TE gap above band 4 of a rectangular photonic crystal of round holes, with plane group p2mg

Light in the plane of an infinite crystal obeys −∇·(∇H/ε) = (2πν)² H, for the field perpendicular to the plane, where ν is 1 over the vacuum wavelength. The cell is spanned by perpendicular vectors of lengths 1 and 0.8. With centres in fractional coordinates, ε = 1 in discs of radius 0.12 centred at (0, 1/2) and (1/2, 1/2); ε = 1 in discs of radius 0.18 centred at (1/4, 0.95) and (3/4, 0.05); and ε = 16 elsewhere. Bound max ν₄(k) and min ν₅(k) over the Brillouin zone.

Bounds, including that on |k|, are rounded outwards (lower ones down, upper ones up). So are the percentages that bound gap/midgap, which come from the printed bounds on ν.

Wave vectors are listed in the reciprocal basis, so exp(2πi G·r) is periodic for integers G = (h, j), and |G|² = h² + 1.5625j². The discs fill f = 2×π×0.12²/0.8 ≈ 0.1131 and 2×π×0.18²/0.8 ≈ 0.2545 of the cell. So 1/ε has mean 0.4071 and Fourier coefficients (15/16) × Σ f F S, where F = 2J₁(x)/x at x = 2π|G| × radius, and S is the mean of exp(−2πi G·r) over the centres. These are the first few, with each entry calculated from unrounded values:

G | G² | x | F | S | coefficient
(1, 0) | 1 | 0.75, 1.13 | 0.931, 0.848 | 0, 0 | 0
(0, 1) | 1.5625 | 0.94, 1.41 | 0.893, 0.770 | −1, 0.951 | 0.0801
(1, 1) | 2.5625 | 1.21, 1.81 | 0.829, 0.643 | 0, 0.309 | 0.0474
(2, 0) | 4 | 1.51, 2.26 | 0.741, 0.483 | 1, −1 | −0.0366
(2, 1) | 5.5625 | 1.78, 2.67 | 0.654, 0.338 | −1, −0.951 | −0.1461
(0, 2) | 6.25 | 1.88, 2.83 | 0.617, 0.283 | 1, 0.809 | 0.1201
(1, 2) | 7.25 | 2.03, 3.05 | 0.566, 0.211 | 0, 0.588 | 0.0297

Write [g] for a function's matrix in the kept plane waves. Ritz's method, with [1/ε], gives upper bounds. By Cauchy–Schwarz, multiplication by a positive g is at least the operator that is [1/g]⁻¹ on those waves and 0 on the rest. Apply that to g = 1/ε − 1/c, with a constant c > 16. The omitted waves then decouple and see ε = c. So replacing [1/ε] by 1/c + [1/g]⁻¹ gives lower bounds, so long as each omitted wave has |k + G|² ≥ cν².

Symmetry and time reversal leave 1/4 of the zone, a quadrilateral with corners Γ = (0, 0), X = (1/2, 0), Y = (0, 1/2) and S = (1/2, 1/2). There |k| ≤ 0.801, so c = (least omitted |G| − 0.801)²/0.57², rounded down, serves up to ν = 0.57. The usual inverse rule, [ε]⁻¹, is the limit c → ∞, which has no such guarantee. Where a coarse search puts the edges:

waves | next G² | c | ν₄ at (3/8, 0) | ν₅ at Y | ν₅ by the inverse rule | time
21 | 9 | 14.8 | ≤ 0.621, no lower bound | ≤ 0.799, no lower bound | 0.440 | 4 ms
59 | 25 | 54.2 | [0.384, 0.461] | [0.444, 0.620] | 0.455 | 10 ms
199 | 80.5625 | 205 | [0.388, 0.410] | [0.458, 0.517] | 0.460 | 56 ms
603 | 239.0625 | 661 | [0.388, 0.400] | [0.461, 0.490] | 0.462 | 0.8 s

With 603 waves, the symmetry points and corners have:

k | vacuum ν² | ν₄ | ν₅
Γ | 0, 1 (×2), 25/16 (×2) | [0.365, 0.378] | [0.497, 0.525]
X | 1/4 (×2), 29/16 (×4) | [0.387, 0.399] | [0.519, 0.549]
Y | 0.39 (×2), 1.39 (×4) | [0.339, 0.352] | [0.461, 0.490]
S | 0.64 (×4), 2.64 (×4) | [0.284, 0.298] | [0.535, 0.562]

The quadratic form is convex in k. So on a triangle, the top Ritz value in the centre's four lowest states is greatest at a corner, and bounds ν₄ from above. Five triangles give ν₄ ≤ 0.465:

corners | its ν there
Γ, Y, (1/4, 1/4) | 0.457, 0.429, 0.400
Γ, X, (1/4, 1/4) | 0.423, 0.465, 0.411
(1/4, 1/4), Y, S | 0.402, 0.419, 0.357
(1/4, 1/4), X, (1/2, 1/4) | 0.402, 0.446, 0.378
(1/4, 1/4), (1/2, 1/4), S | 0.408, 0.371, 0.331

For ν₅, take the lower-bound form, replace it by its tangent in k at the centre, and add a large penalty, of rank four, on its own four lowest states there. The least eigenvalue is then at most ν₅², and concave in k, so it's least at a corner. Five triangles give ν₅ ≥ 0.441:

corners | its ν there
Γ, (0, 1/4), (1/4, 1/4) | 0.477, 0.477, 0.471
Γ, X, S | 0.441, 0.491, 0.486
(0, 1/4), Y, (1/4, 1/4) | 0.475, 0.446, 0.481
(1/4, 1/4), Y, (1/4, 1/2) | 0.483, 0.446, 0.481
(1/4, 1/4), (1/4, 1/2), S | 0.476, 0.483, 0.528

Now bisect the worst cell repeatedly, each half keeping its parent's bound if that is better.

triangles | max ν₄ ≤ | min ν₅ ≥ | gap/midgap ≥ | time
2 + 2 | 0.511 | 0.425 | not proved | 0.5 s
5 + 5 | 0.465 | 0.441 | not proved | 1.7 s
20 + 20 | 0.407 | 0.461 | 12.4% | 7.0 s
80 + 20 | 0.401 | 0.461 | 13.9% | 12 s

So 0.401 < ν < 0.461 has no TE mode. Conversely ν₄ ≥ 0.388 at (3/8, 0) and ν₅ ≤ 0.490 at Y, which encloses both edges and limits the ratio to 23.3%. Before rounding, the cutoff's uncertainty in those two levels makes up nearly all of the enclosures' combined width. The Ritz states of ν₄ at X and ν₅ at Y hold 95% and 82% of their electric energy where ε = 16.

With 293 waves and other sizes:

radius | max ν₄ | min ν₅
0.105, 0.165 | [0.372, 0.389] | [0.421, 0.457]
0.115, 0.175 | [0.381, 0.400] | [0.446, 0.485]
0.125, 0.185 | [0.392, 0.415] | [0.474, 0.521]
0.135, 0.195 | [0.406, 0.433] | [0.507, 0.564]

Raising ε anywhere lowers every frequency, so 0.415 < ν < 0.446 stays free of TE modes even if each radius errs independently by up to 0.005.